Entropy of a four-state model with anisotropic exclusions on the square lattice

Each site of the infinite square lattice is in one of the states a, b, c, d. Neighbours along x must form one of the pairs aa, ab, ac, ad, and neighbours along y may not form the pairs ab, ac, bc or dd, in either order. All allowed configurations have weight 1. Bound κ = lim Z^(1/N), where Z sums these weights on a rectangle of N sites with free boundaries. The entropy per site is ln κ.

Bounds are rounded outwards (lower ones down, upper ones up). Gaps and percentages come from the printed numbers.

Let λₙ and μₙ be the growth factors of Z per row on an open strip and on a cylinder, with rows of n sites along y. Building Z column by column instead uses a matrix S that is symmetric, because the weights are mirror symmetric. Rayleigh's principle for S, with half of a strip as trial vector, gives κ^(n−m) ≥ λₙ/λₘ for odd m < n, and tr Sⁿ gives κⁿ ≤ μₙ for even n (Calkin–Wilf).

Each growth factor is the top eigenvalue of a transfer matrix T. Rows equivalent under spatial symmetry or exchanging b with c form one class, as do those joined by a slash, which continue alike. Entry (i, j) sums the weights of all rows of class j that can follow one of class i. Rows that are forbidden, or that nothing can follow, are left out.

Strip of 1, on a, b, d: T = [1 2 1; 1 0 0; 1 0 0] has the characteristic factor x² − x − 3, so λ₁ = (1 + √13)/2 ≈ 2.3028.
Strip of 2, on aa, ad, bb/bd: T = [1 2 6; 1 1 0; 1 0 0] has the characteristic factor x³ − 2x² − 7x + 6, so λ₂ ≈ 3.5079. Closing it changes nothing, so μ₂ = λ₂.
Strip of 3, on aaa, aad, ada, adb, bbb/bbd/bdb/bdc/dbd, dad: T = [1 2 1 4 12 1; 1 1 1 2 0 0; 1 2 0 0 0 1; 1 1 0 0 0 0; 1 0 0 0 0 0; 1 0 1 0 0 0] maps (56, 23, 21, 14, 10, 14) to (313, 128, 116, 79, 56, 77), so 77/14 ≤ λ₃ ≤ 79/14. Numerically, λ₃ ≈ 5.5870.
Cylinder of 3, on aaa, aad, bbb/bbd: T = [1 3 8; 1 2 0; 1 0 0] has the characteristic factor x³ − 3x² − 9x + 16, so μ₃ ≈ 4.2332.
Strip of 4, on aaaa, aaad, aada, aadb, adad, adbb/adbd, bbbb/bbbd/bbdb/bbdc/bdbd/bdcd/dbbd, bdad, daad: T = [1 2 2 4 2 8 24 4 1; 1 1 2 2 1 4 0 0 0; 1 2 1 2 1 0 0 2 1; 1 1 1 2 0 0 0 0 0; 1 1 1 0 1 0 0 0 0; 1 1 0 0 0 0 0 0 0; 1 0 0 0 0 0 0 0 0; 1 0 1 0 0 0 0 0 0; 1 0 2 0 0 0 0 0 0] maps (26, 10, 10, 7, 6, 4, 3, 4, 5) to (231, 92, 89, 60, 52, 36, 26, 36, 46), so 60/7 ≤ λ₄ ≤ 46/5. Numerically, λ₄ ≈ 8.8728.
Cylinder of 4, on aaaa, aaad, adad, adbd, bbbb/bbbd/bdbd/bdcd: T = [1 4 2 8 18; 1 3 1 2 0; 1 2 1 0 0; 1 1 0 0 0; 1 0 0 0 0] maps (21, 8, 6, 4, 3) to (151, 59, 43, 29, 21), so 21/3 ≤ μ₄ ≤ 59/8. Numerically, μ₄ ≈ 7.2143.

Each eigenvalue lies between a Rayleigh quotient and the largest ratio (Tv)ᵢ/vᵢ of a positive vector (Collatz–Wielandt), and what follows uses those enclosures unrounded, or the exact values. The table takes the best m, and gives the least gap so far in ln κ over the entropy, Δ ≈ 0.470 per site. The time at n = 5 includes finding μ₅.
n | m | κ ≥ | κ ≤ | gap/Δ | time
2 | 1 | 1.5233 | 1.8730 | 44% | <0.01 s
3 | 1 | 1.5576 | – | 39% | <0.01 s
4 | 3 | 1.5881 | 1.6389 | 6.7% | <0.01 s
5 | 3 | 1.5928 | – | 6.1% | 0.01 s
6 | 5 | 1.5973 | 1.6076 | 1.4% | 0.06 s
7 | 5 | 1.5980 | – | 1.3% | 0.05 s
8 | 7 | 1.5988 | 1.6014 | 0.35% | 2 s
9 | 7 | 1.5989 | – | 0.33% | 2 s

The trial vector may also weight the states a, b, c, d along each side of the strip: (2, 1, 1, 2) lifts √(λ₃/λ₁) from 1.5576 to 1.5969, and (2, 1, 1, 2) lifts √(λ₅/λ₃) from 1.5928 to 1.5990. Strips and cylinders with rows along x give 1.578 ≤ κ ≤ 1.603 up to n = 6.

Altogether 1.5990 ≤ κ ≤ 1.6014, so 0.4693 ≤ ln κ ≤ 0.4709. Averaging each interaction independently, like Pauling, gives κ ≈ 4 × 9/16 × 7/16 = 0.98438, whose logarithm lies 103% of Δ below the lower bound.